Ground-state bootstrap of a soft mode with two components

On the whole of ℝ², with ħ = 1, H = ½(p_x² + p_y²) + V and
  V = −3(x² + y²) − 0.1(x² + y²)² + 0.5x²y² + 0.25(x² + y²)³.
Bound the ground energy E₀ on both sides.

Bounds, including derived ones, are rounded outwards (lower ones down, upper ones up). Widths, growth factors and percentages come from the printed numbers, and keep two significant digits.

Expanded, V = 0.25x⁶ + 0.75x⁴y² + 0.75x²y⁴ + 0.25y⁶ − 0.1x⁴ + 0.3x²y² − 0.1y⁴ − 3x² − 3y². The ground state is invariant under y → −y, x → −x and (x, y) → (y, x). The partial derivatives of V are
  V_x = 1.5x⁵ + 3x³y² + 1.5xy⁴ − 0.4x³ + 0.6xy² − 6x
  V_y = 1.5x⁴y + 3x²y³ + 1.5y⁵ + 0.6x²y − 0.4y³ − 6y
Stationarity, ⟨[H, O]⟩ = 0, gives
  O = xp_x: ⟨p_x²⟩ = 1.5⟨x⁶⟩ + 3⟨x⁴y²⟩ + 1.5⟨x²y⁴⟩ − 0.4⟨x⁴⟩ + 0.6⟨x²y²⟩ − 6⟨x²⟩
So E₀ = ⟨ε⟩, with ε = x⁶ + 3x⁴y² + 3x²y⁴ + y⁶ − 0.3x⁴ + 0.9x²y² − 0.3y⁴ − 6x² − 6y².

Every state has ⟨O†O⟩ ≥ 0, and the ground state also has ⟨O†[H, O]⟩ ≥ 0, as O cannot lower its energy. For O = ∂_x + W, with a polynomial W, these are ⟨P⟩ ≥ 0 and ⟨N⟩ ≥ 0, where
  P = xV_x + W² − W_x, N = ½V_xx − 2WV_x + 0.5|∇W|², and likewise in the other variables.

From below:
  O = ∂_x − 0.7x + 0.6x³ + 0.7xy²: P₁ = 1.86x⁶ + 3.84x⁴y² + 1.99x²y⁴ − 1.24x⁴ − 0.38x²y² − 7.31x² − 0.7y² + 0.7
  O = ∂_y − 0.7y + 0.7x²y + 0.6y³: P₂ = 1.99x⁴y² + 3.84x²y⁴ + 1.86y⁶ − 0.38x²y² − 1.24y⁴ − 0.7x² − 7.31y² + 0.7
  ε − 0.5P₁ − 0.5P₂ = 0.07x⁶ + 0.085x⁴y² + 0.085x²y⁴ + 0.07y⁶ + 0.32x⁴ + 1.28x²y² + 0.32y⁴ − 1.995x² − 1.995y² − 0.7
This equals −2.88 + 0.27x²y² + Σ vᵀGv, where the positive pivots of G's Gaussian elimination show that it is a sum of squares:
  v = (y², x², 1), G = [0.588, 0.5869, −1.1275; 0.5869, 0.588, −1.1265; −1.1275, −1.1265, 2.18], pivots ≈ 0.59, 0.0022, 0.017
  v = (x³, x), G = [0.07, −0.134; −0.134, 0.258], pivots ≈ 0.070, 0.0015
  v = (y³, x²y, y), G = [0.07, 0.0425, −0.134; 0.0425, 0.085, −0.0819; −0.134, −0.0819, 0.26], pivots ≈ 0.070, 0.059, 0.0035
Hence E₀ ≥ −2.88.

From above:
  O = ∂_x + 1.8x: N₃ = −5.4x⁶ − 10.8x⁴y² − 5.4x²y⁴ + 5.19x⁴ + 2.34x²y² + 0.75y⁴ + 21x² + 0.3y² − 1.38
  O = ∂_y + 1.8y: N₄ = −5.4x⁴y² − 10.8x²y⁴ − 5.4y⁶ + 0.75x⁴ + 2.34x²y² + 5.19y⁴ + 0.3x² + 21y² − 1.38
  −ε − 0.22N₃ − 0.22N₄ = 0.188x⁶ + 0.564x⁴y² + 0.564x²y⁴ + 0.188y⁶ − 1.0068x⁴ − 1.9296x²y² − 1.0068y⁴ + 1.314x² + 1.314y² + 0.6072
This equals 0.44 + Σ vᵀGv:
  v = (y², x², 1), G = [0.0172, 0.0152, −0.043; 0.0152, 0.0172, −0.043; −0.043, −0.043, 0.1672], pivots ≈ 0.017, 0.0038, 0.053
  v = (xy², x³, x), G = [0.206, 0.1785, −0.49; 0.1785, 0.188, −0.512; −0.49, −0.512, 1.4], pivots ≈ 0.21, 0.033, 0.0052
  v = (y³, x²y, y), G = [0.188, 0.179, −0.512; 0.179, 0.207, −0.49; −0.512, −0.49, 1.4], pivots ≈ 0.19, 0.037, 0.0054
Hence E₀ ≤ −0.44.

Give weight 1 to x and y and weight 3 to each momentum. Both conditions, for all O up to a total weight, and stationarity, for products of two such O, form a semidefinite program in the moments. Its least and greatest ⟨H⟩ bound E₀, and its duals are checked exactly. The width between the bounds is relative to the zero-point energy, E₀ − min V ≈ 2.37.

constraints | free moments | lower | upper | width | seconds
⟨V⟩ with position moments only | 5 | −4.4279 | none | — | 0.02
weight 3, without ⟨O†[H, O]⟩ ≥ 0 | 5 | −2.75 | none | — | 0.02
weight 3 (12 operators) | 7 | −2.75 | −0.64 | 0.89 | 0.04
weight 4 (21 operators) | 12 | −2.145 | −1.28 | 0.36 | 0.06
weight 5 (33 operators) | 18 | −2.081 | −1.78 | 0.13 | 0.09
weight 6 (51 operators) | 24 | −2.06217 | −1.91 | 0.064 | 0.2
weight 7 (75 operators) | 33 | −2.0618972 | −2.061883 | 6.0×10⁻⁶ | 0.4
weight 8 (105 operators) | 42 | −2.06189462 | −2.06189440 | 9.3×10⁻⁸ | 1

Trial states give E₀ ≤ −1.71 (Hartree product) and E₀ ≤ −2.06189457 (60 oscillator states a variable). The bootstrap's upper bound passes the first at weight 5.

With constraints left out at weight 7, each bound's distance from the opposite end of the best interval, [−2.06189462, −2.06189457], grows by the factor in brackets:

restriction | lower | upper
momenta appear in no product | −2.098 (×14000) | −1.24 (×71000)
no product of two momenta | −2.061969 (×28) | −1.89 (×15000)
no O above weight 3 mixes variables | −2.113 (×19000) | −1.52 (×47000)
⟨O†O⟩ only without momenta | −2.0635 (×610) | −2.008 (×4600)
⟨O†[H, O]⟩ ≥ 0 only to weight 6, stationarity kept | −2.0619006 (×2.3) | −2.06156 (×29)

The same constraints bound other means. The further columns are uncertified.

mean of | certified at weight 7 | a loose optimum at weight 3, without ⟨O†[H, O]⟩ ≥ 0 | Hartree product state
x² | [0.78752, 0.78754] | 0.97 | 0.66
x²y² | [0.37321, 0.37322] | 0 within 10⁻⁴ | 0.44
x⁴ | [1.24410, 1.24412] | 1.88 | 0.86
p_x² | [0.85038, 0.85042] | 0.94 | 0.71

The covariance of x² and y² is in [−0.24701, −0.24696], so they are anticorrelated. The variance of x is at least 0.787, so the dipole sum rule makes its polarizability at least 4 × 0.787² ≥ 2.477. A Gaussian with variances 0.13 and 0.29, centred at (−1.1, 0), gives E₀ ≤ −1.377, above the best upper bound by 29% of the zero-point energy.